An angle-dependent inverse-square term in two dimensions

(a) In polar coordinates in two dimensions, let K = −∇² − 4/r + V(θ)/r² with V = 1 + (1/10) cos 2θ (ħ²/2m = 1). Decide whether K is bounded below, and if so enclose its lowest energy E₀.
(b) As in (a), with V = 1 + (1/2) cos 2θ.
(c) As in (a), with V = 1 + 2 cos 2θ.

Bounds are rounded outwards (lower ones down, upper ones up). Gaps and percentages come from the rounded numbers as printed.

(a) Let Λ be the lowest level of the angular operator H = −d²/dθ² + V. The radial problem has Λ/r², so by Hardy's inequality K is bounded below if Λ > 0, and not if Λ < 0. The ground state of H has no node, so work among states even in θ. With c = cos θ ∈ [−1, 1], V = c²/5 + 9/10.

For real W(θ), integrating ‖ψ′ + Wψ‖² by parts gives H = A†A + U, with A = d/dθ + W and U = V + W′ − W². As A†A ≥ 0, Λ ≥ inf U, and a number lies under U if the difference can be written with no negative term. With W = ac sin θ, U = a²c⁴ + (−a² + 2a + 1/5)c² + 9/10 − a, and inf U is largest near a = −0.0998. For W = −(c/10) sin θ,
  W′ = 1/10 − c²/5 and W² = c²/100 − c⁴/100
  U = c⁴/100 − c²/100 + 1
  U − 399/400 = c⁴/100 − c²/100 + 1/400 = (1/100)(c² − 1/2)² ≥ 0
so Λ ≥ 399/400 = 0.9975.

Take ψ = 1 − c²/24, so that ψ′ = (c/12) sin θ. Averaging over the normalized measure, ⟨cⁿ⁺²⟩/⟨cⁿ⟩ = (n + 1)/(n + 2) and odd moments vanish, so ⟨c²⟩ = 1/2, ⟨c⁴⟩ = 3/8 and ⟨c⁶⟩ = 5/16. Then
  norm = ⟨c⁴/576 − c²/12 + 1⟩ = 1/1536 − 1/24 + 1 = 491/512
  kinetic = ⟨−c⁴/144 + c²/144⟩ = −1/384 + 1/288 = 1/1152
  potential = ⟨c⁶/2880 − 29c⁴/1920 + c²/8 + 9/10⟩ = 1/9216 − 29/5120 + 1/16 + 9/10 = 689/720
and Λ ≤ (1/1152 + 689/720)/(491/512) = 2452/2455 < 0.998779.

So K is bounded below. Its Friedrichs extension has E₀ = −16/(1 + 2√Λ)², which increases with Λ: E₀ ≥ −16/(1 + 2√(399/400))² > −1.780747 and E₀ ≤ −16/(1 + 2√(2452/2455))² < −1.779227.

So −1.780747 ≤ E₀ ≤ −1.779227, a gap of 0.085% of the binding energy. Numerically (uncertified) E₀ ≈ −1.7792602. On the same scale the lower bound misses it by 0.084%, and the upper by 0.0019%.

(b) With c = cos θ ∈ [−1, 1], V = c² + 1/2.

With W = (bc³ + ac) sin θ, U = b²c⁸ + (2ab − b²)c⁶ + (a² − 2ab + 4b)c⁴ + (−a² + 2a − 3b + 1)c² + 1/2 − a, and inf U is largest near a = −0.467 and b = −0.0601. For W = (−3c³/50 − 7c/15) sin θ,
  W′ = −6c⁴/25 − 113c²/150 + 7/15 and W² = −9c⁸/2500 − 131c⁶/2500 − 182c⁴/1125 + 49c²/225
  U = 9c⁸/2500 + 131c⁶/2500 − 88c⁴/1125 + 13c²/450 + 29/30
  U − 29/30 = c²(c² − 2/3)²(9c²/2500 + 15073/277500) + (8/2775)c²(c² − 77/60)² ≥ 0
so Λ ≥ 29/30 > 0.96666.

Take ψ = 1 − 5c²/24, so that ψ′ = (5c/12) sin θ. Averaging over the normalized measure, ⟨cⁿ⁺²⟩/⟨cⁿ⟩ = (n + 1)/(n + 2) and odd moments vanish, so ⟨c²⟩ = 1/2, ⟨c⁴⟩ = 3/8 and ⟨c⁶⟩ = 5/16. Then
  norm = ⟨25c⁴/576 − 5c²/12 + 1⟩ = 25/1536 − 5/24 + 1 = 1241/1536
  kinetic = ⟨−25c⁴/144 + 25c²/144⟩ = −25/384 + 25/288 = 25/1152
  potential = ⟨25c⁶/576 − 455c⁴/1152 + 19c²/24 + 1/2⟩ = 125/9216 − 455/3072 + 19/48 + 1/2 = 877/1152
and Λ ≤ (25/1152 + 877/1152)/(1241/1536) = 3608/3723 < 0.96912.

So K is bounded below. Its Friedrichs extension has E₀ = −16/(1 + 2√Λ)², which increases with Λ: E₀ ≥ −16/(1 + 2√(29/30))² > −1.81830 and E₀ ≤ −16/(1 + 2√(3608/3723))² < −1.81525.

So −1.81830 ≤ E₀ ≤ −1.81525, a gap of 0.17% of the binding energy. Numerically (uncertified) E₀ ≈ −1.815443. On the same scale the lower bound misses it by 0.16%, and the upper by 0.011%.

(c) With c = cos θ ∈ [−1, 1], V = 4c² − 1.

With W = (bc³ + ac) sin θ, U = b²c⁸ + (2ab − b²)c⁶ + (a² − 2ab + 4b)c⁴ + (−a² + 2a − 3b + 4)c² − a − 1, and inf U is largest near a = −1.49 and b = −0.563. For W = (−c³/2 − 3c/2) sin θ,
  W′ = −2c⁴ − 3c²/2 + 3/2 and W² = −c⁸/4 − 5c⁶/4 − 3c⁴/4 + 9c²/4
  U = c⁸/4 + 5c⁶/4 − 5c⁴/4 + c²/4 + 1/2
  U − 19/40 = c⁸/4 + 5c⁶/4 − 5c⁴/4 + c²/4 + 1/40 = (c² − 1/2)²(c⁴/4 + 3c²/2 + 1/12) + (5/48)(c² − 1/5)² ≥ 0
so Λ ≥ 19/40 = 0.475.

Take ψ = 1 − 3c²/5, so that ψ′ = (6c/5) sin θ. Averaging over the normalized measure, ⟨cⁿ⁺²⟩/⟨cⁿ⟩ = (n + 1)/(n + 2) and odd moments vanish, so ⟨c²⟩ = 1/2, ⟨c⁴⟩ = 3/8 and ⟨c⁶⟩ = 5/16. Then
  norm = ⟨9c⁴/25 − 6c²/5 + 1⟩ = 27/200 − 3/5 + 1 = 107/200
  kinetic = ⟨−36c⁴/25 + 36c²/25⟩ = −27/50 + 18/25 = 9/50
  potential = ⟨36c⁶/25 − 129c⁴/25 + 26c²/5 − 1⟩ = 9/20 − 387/200 + 13/5 − 1 = 23/200
and Λ ≤ (9/50 + 23/200)/(107/200) = 59/107 < 0.552.

So K is bounded below. Its Friedrichs extension has E₀ = −16/(1 + 2√Λ)², which increases with Λ: E₀ ≥ −16/(1 + 2√(19/40))² > −2.829 and E₀ ≤ −16/(1 + 2√(59/107))² < −2.590.

So −2.829 ≤ E₀ ≤ −2.590, a gap of 9.2% of the binding energy. Numerically (uncertified) E₀ ≈ −2.6092. On the same scale the lower bound misses it by 8.4%, and the upper by 0.74%.